Ising model on the garnet lattice, with J₁, J₂, J₃, W and h

The infinite garnet lattice has sites (0,2,−3), (−1,0,−2), (3,0,−2), (0,−2,−1), (2,−3,0), (−2,−1,0), (2,1,0), (−2,3,0), (0,2,1), (−3,0,2), (1,0,2), (0,−2,3), repeated with periods (4,4,4), (4,−4,4) and (−4,4,4), with metric R² = x² + y² + z². Each site has a spin σ = ±1, and H = Σ J σᵢσⱼ + Σ W σᵢσⱼσₖ − Σ h σᵢ, counting each pair once, with couplings labelled by symmetry class. W acts on every image of the triangle (2,1,0), (−2,3,0), (0,2,1) (2 per site).

class | R² | example | pairs per site
1 | 6 | (2,1,0) to (0,2,1) | 2
2 | 14 | (−2,−1,0) to (0,2,1) | 4
3 | 16 | (2,−3,0) to (2,1,0) | 1

Bound the ground-state energy per site, E₀, for (J₁, J₂, J₃, W, h) = (10, 2, −2, 1, 1), (12, −4, 6, −1, 6) and (10, 5, 10, −3, 2).

With spatial averages M = ⟨σ⟩, C = ⟨σᵢσⱼ⟩ and T = ⟨σᵢσⱼσₖ⟩, the energy per site is E = 2J₁C₁ + 4J₂C₂ + J₃C₃ + 2WT − hM. An inequality that holds in every state of a small cluster can be averaged over all the cluster's symmetry images. That makes it a linear constraint on these moments in any configuration, periodic or not. Below, a, b, c, … are the values on a cluster's sites, in order, and brackets give the classes of their pairs. Each step adds a constraint that the last optimum violates, and minimizes E again. The steps were picked from a wider search, with the final certificate known.

For (10, 2, −2, 1, 1), E = −M + 20C₁ + 8C₂ − 2C₃ + 2T. Term by term, E ≥ −33 at the moments (M, C₁, C₂, C₃, T) = (1, −1, −1, 1, −1).
On the pair a (2,1,0), b (0,2,1) [in class 1], L₁ = ⟨(1−a)(1−b)⟩ = 1 − 2M + C₁ ≥ 0. It was −2 at the last optimum; now linear programming gives E ≥ −32 at (0, −1, −1, 1, −1).
On the equilateral triangle a (2,1,0), b (0,2,1), c (1,0,2) [all pairs in class 1], ⟨(a+b+c)²⟩ = 3 + 6C₁ ≥ 1, as the sum is odd, so L₂ = 1 + 3C₁ ≥ 0. It was −2; now E ≥ −19 at (1/3, −1/3, −1, 1, −1).
On (−2,−1,0), (0,2,1), (1,0,2) [bc in class 1; ab, ac in 2], (a+b+c)² ≥ 1 gives L₃ = 1 + C₁ + 2C₂ ≥ 0. It was −4/3; now E ≥ −41/3 at (1/3, −1/3, −1/3, 1, −1).
On the tetrahedron a (−1,0,−2), b (2,1,0), c (−2,3,0), d (0,2,1), add these lines, whose means follow the arrows:
  −(a + c + d) → −3M
  cd → C₁
  ab + ac + ad → 3C₂
  bcd → T
Over 2⁴ states the least sum is −2, so L₄ = 2 − 3M + C₁ + 3C₂ + T ≥ 0. It was −4/3; now E ≥ −119/9 at (−1/9, −1/3, −1/3, 1, −1).
On (2,1,0), (−2,3,0), (0,2,1), add:
  a + b → 2M
  ac + bc → 2C₁
  2abc → 2T
Over 2³ states the least sum is −2, so L₅ = 1 + M + C₁ + T ≥ 0. It was −4/9; now E ≥ −38/3 at (0, −1/3, −1/3, 1, −2/3).
On a (3,0,−2), b (0,−2,−1), c (2,−3,0), d (2,1,0), e (4,−2,1), f (1,0,2), add:
  −2(a + b + e + f) − 4(c + d) → −16M
  3(ad + bc + ce + df) → 12C₁
  4(ab + ae + bf + ef) + 3(ac + bd + cf + de) → 28C₂
  4(adf + bce) → 8T
Over 2⁶ states the least sum is −16, so L₆ = 4 − 4M + 3C₁ + 7C₂ + 2T ≥ 0. It was −2/3; now E ≥ −37/3 at (−1/9, −1/3, −1/3, 1, −5/9).
The certificate is E + 37/3 = (61/12)L₂ + (9/4)L₃ + L₅ + (1/2)L₆ + 2(1 − C₃), in which no term is negative. From above, a search of periodic cells suggests σ = +1 only where z ≡ 0, 2 mod 6 (36-site cell). Per cell 48 of 72, 96 of 144 and 0 of 36 pairs are antiparallel, which matches the optimum, so E₀ = −37/3.
Relative to the ordering energy (a uniformly random configuration’s energy minus this one’s), 37/3, the gap went 168%, 159%, 54%, 11%, 7.2%, 2.7%, 0, and dropping one constraint reopens it to 78% (L₂), 24% (L₃), 5.4% (L₅) or 2.7% (L₆). For general couplings the multipliers are (24J₁ − 24J₂ − 14W + 5h)/36 on L₂, (24J₂ − 14W − 7h)/12 on L₃, (4W − h)/3 on L₅, (2W + h)/6 on L₆ and −J₃ on (1 − C₃). Varying h alone, the proof holds for −2 ≤ h ≤ 4. Above 4 the structure is beaten by σ = −1 only where z ≡ 1 mod 2 (12-site cell), with moments (1/3, −1/3, −1/3, 1, 1/3).

For (12, −4, 6, −1, 6), E = −6M + 24C₁ − 16C₂ + 6C₃ − 2T. With L₁ to L₆, E ≥ −34 at (1/3, −1/3, 1, −1, 1).
On (2,−3,0), (2,1,0) [in class 3], L₇ = ⟨(1−a)(1−b)⟩ = 1 − 2M + C₃ ≥ 0. It was −2/3; now E ≥ −32 at (0, −1/3, 1, −1, 1).
On the sites of L₃, (b+c−a)² ≥ 1 gives L₈ = 1 + C₁ − 2C₂ ≥ 0. It was −4/3; now E ≥ −64/3 at (0, −1/3, 1/3, −1, 1).
On the sites of L₅, add:
  −(a + b) → −2M
  ac + bc → 2C₁
  −2abc → −2T
Over 2³ states the least sum is −2, so L₉ = 1 − M + C₁ − T ≥ 0. It was −1/3; now E ≥ −62/3 at (0, −1/3, 1/3, −1, 2/3).
On a (−2,−1,0), b (2,1,0), c (−2,3,0), d (0,2,1), e (1,0,2), f (−1,4,2), add:
  2d + e − c − 2a → 0
  2de + bd + be + cf + df → 6C₁
  −2(ad + ae) → −4C₂
  2ac → 2C₃
  bf − ce → 0, in a further class 5, with R² = 22
  −(bcd + def) → −2T
Over 2⁶ states the least sum is −6, so L₁₀ = 3 + 3C₁ − 2C₂ + C₃ − T ≥ 0. It was −1/3; now E ≥ −20 at (0, −1/3, 1/3, −1, 1/3).
On a (0,−2,−1), b (2,−3,0), c (−2,−1,0), d (2,1,0), e (−2,3,0), f (0,2,1), g (1,0,2), add:
  a + f → 2M
  2fg + ab + ac + df + dg → 6C₁
  −(bg + cf) − 2(ag + cg) → −6C₂
  bd + ce → 2C₃
  −(abc + def) → −2T
Over 2⁷ states the least sum is −6, so L₁₁ = 3 + M + 3C₁ − 3C₂ + C₃ − T ≥ 0. It was −1/3; now E ≥ −58/3 at (1/6, −1/3, 1/3, −2/3, 1/2).
The certificate is E + 58/3 = (13/3)L₂ + 4L₇ + 5L₈ + 2L₁₁. Take σ = −1 only at (3,0,−2), (0,−2,−1), (−2,−1,0), (2,5,0), (1,0,2), (0,2,5), with periods (4,4,4), (4,−4,4), (−4,4,4) (12-site cell). Per cell 16 of 24, 16 of 48 and 12 of 12 pairs are antiparallel, and the moments are (0, −1/3, 1/3, −1, 0), so E₀ = −58/3.
Relative to the ordering energy, 58/3, the gap went 76%, 66%, 10%, 6.9%, 3.4%, 0, and dropping one constraint reopens it to 30% (L₂), 14% (L₇), 34% (L₈) or 3.4% (L₁₁).

For (10, 5, 10, −3, 2), E = −2M + 20C₁ + 20C₂ + 10C₃ − 6T. With L₁ to L₁₁, E ≥ −86/3 at (−1/3, −1/3, −1/3, −1, 1).
On (2,−3,0), (2,1,0), (1,0,2) [bc in 1; ac in 2; ab in 3], (a+b+c)² ≥ 1 gives L₁₂ = 1 + C₁ + C₂ + C₃ ≥ 0. It was −2/3; now E ≥ −22 at (−1/3, −1/3, −1/3, −1/3, 1).
On a (0,2,−3), b (−1,0,−2), c (3,0,−2), d (0,−2,−1), e (2,−3,0), f (−2,−1,0), g (2,1,0), k (−2,3,0), l (0,2,1), m (−3,0,2), o (1,0,2), p (0,−2,3), add:
  2(a + c + e + k + m + p) → 12M
  6(ab + cg + de + fm + kl + op) + 3(bd + bf + df + gl + go + lo) → 54C₁
  4(ac + ak + bg + bl + ce + dg + do + ep + fl + fo + km + mp) + 3(ag + bk + cd + eo + fp + lm) → 66C₂
  5(al + bc + dp + eg + fk + mo) → 30C₃
  −2(abd + bfm + cgo + def + gkl + lop) → −12T
Over 2¹² states the least sum is −42, so L₁₃ = 7 + 2M + 9C₁ + 11C₂ + 5C₃ − 2T ≥ 0. It was −4; now E ≥ −186/11 at (1/3, −1/3, −7/33, −1/3, 1/3).
On the sites of L₁₃, add:
  −2(b + d + f + g + l + o) → −12M
  4(ab + cg + de + fm + kl + op) + 2(bd + bf + df + gl + go + lo) → 36C₁
  2(ac + ak + bg + bl + ce + dg + do + ep + fl + fo + km + mp) + ag + bk + cd + eo + fp + lm → 30C₂
  3(al + bc + dp + eg + fk + mo) → 18C₃
  −2(abd + bfm + cgo + def + gkl + lop) → −12T
Over 2¹² states the least sum is −28, so L₁₄ = 14 − 6M + 18C₁ + 15C₂ + 9C₃ − 6T ≥ 0. It was −24/11; now E ≥ −142/9 at (7/27, 7/27, −17/27, −5/27, 1).
On a cluster of 18 sites, optimized weights (not listed), checked on all 2¹⁸ states, give L₁₅ = 15 + 2M + 19C₁ + 25C₂ + 9C₃ − 6T ≥ 0. It was −80/27; now E ≥ −326/21 at (−1/7, −1/3, 1/21, −11/21, 17/21).
On the sites of L₁₃, add:
  4(a + b + c + d + e + f + g + k + l + m + o + p) → 48M
  6(ab + bd + bf + cg + de + df + fm + gl + go + kl + lo + op) → 72C₁
  4(ac + ak + ce + ep + km + mp) + 3(ag + bk + cd + eo + fp + lm) → 42C₂
  9(al + bc + dp + eg + fk + mo) → 54C₃
  −4(abd + bfm + cgo + def + gkl + lop) → −24T
Over 2¹² states the least sum is −72, so L₁₆ = 12 + 8M + 12C₁ + 7C₂ + 9C₃ − 4T ≥ 0. It was −16/21; now E ≥ −1814/117 at (−11/117, −1/3, 1/117, −59/117, 9/13).
The certificate is E + 1814/117 = (5/39)L₂ + (6/13)L₁₃ + (70/117)L₁₄ + (3/13)L₁₅ + (1/39)L₁₆. Take σ = −1 only at (2,−1,−4), (0,2,−3), (−1,0,−2), (1,4,−2), (4,2,−1), (−2,−1,0), (2,5,0), (4,−2,1), (1,0,2), (−1,4,2), (4,2,3), (−2,1,4), (2,3,4), (−1,0,6), (1,4,6), (0,−2,7), (2,1,8), with periods (8,0,0), (0,8,0), (4,4,12) (36-site cell). Per cell 44 of 72, 80 of 144 and 30 of 36 pairs are antiparallel, and the moments are (1/18, −2/9, −1/9, −2/3, 1/6), so −1814/117 ≤ E₀ ≤ −130/9. The gap, (5/39)·(1/3) + (6/13)·(2/9) + (70/117)·1 + (3/13)·(10/9) + (1/39)·(7/3) = 124/117, comes from L₂ = 1/3, L₁₃ = 2/9, L₁₄ = 1, L₁₅ = 10/9 and L₁₆ = 7/3. The search did not close it.
Relative to the ordering energy, 130/9, the gap went 98%, 52%, 17%, 9.2%, 7.5%, 7.3%, and dropping one constraint widens it to 8.5% (L₂), 8.4% (L₁₃), 15% (L₁₄), 9.2% (L₁₅) or 7.5% (L₁₆). The simpler choice of σ = −1 only at (−1,0,−2), (0,−2,−1), (−2,−1,0), (2,5,0), (5,0,2), (0,2,5), with periods (4,4,4), (4,−4,4), (−4,4,4) (12-site cell) has moments (0, 1, −1, −1, 0), so the certificate's nonzero terms are L₂ = 4, L₁₄ = 8 and L₁₆ = 8, and it lies (5/39)·4 + (70/117)·8 + (1/39)·8 = 644/117 above the lower bound.

The searches whose results were kept took 6 s.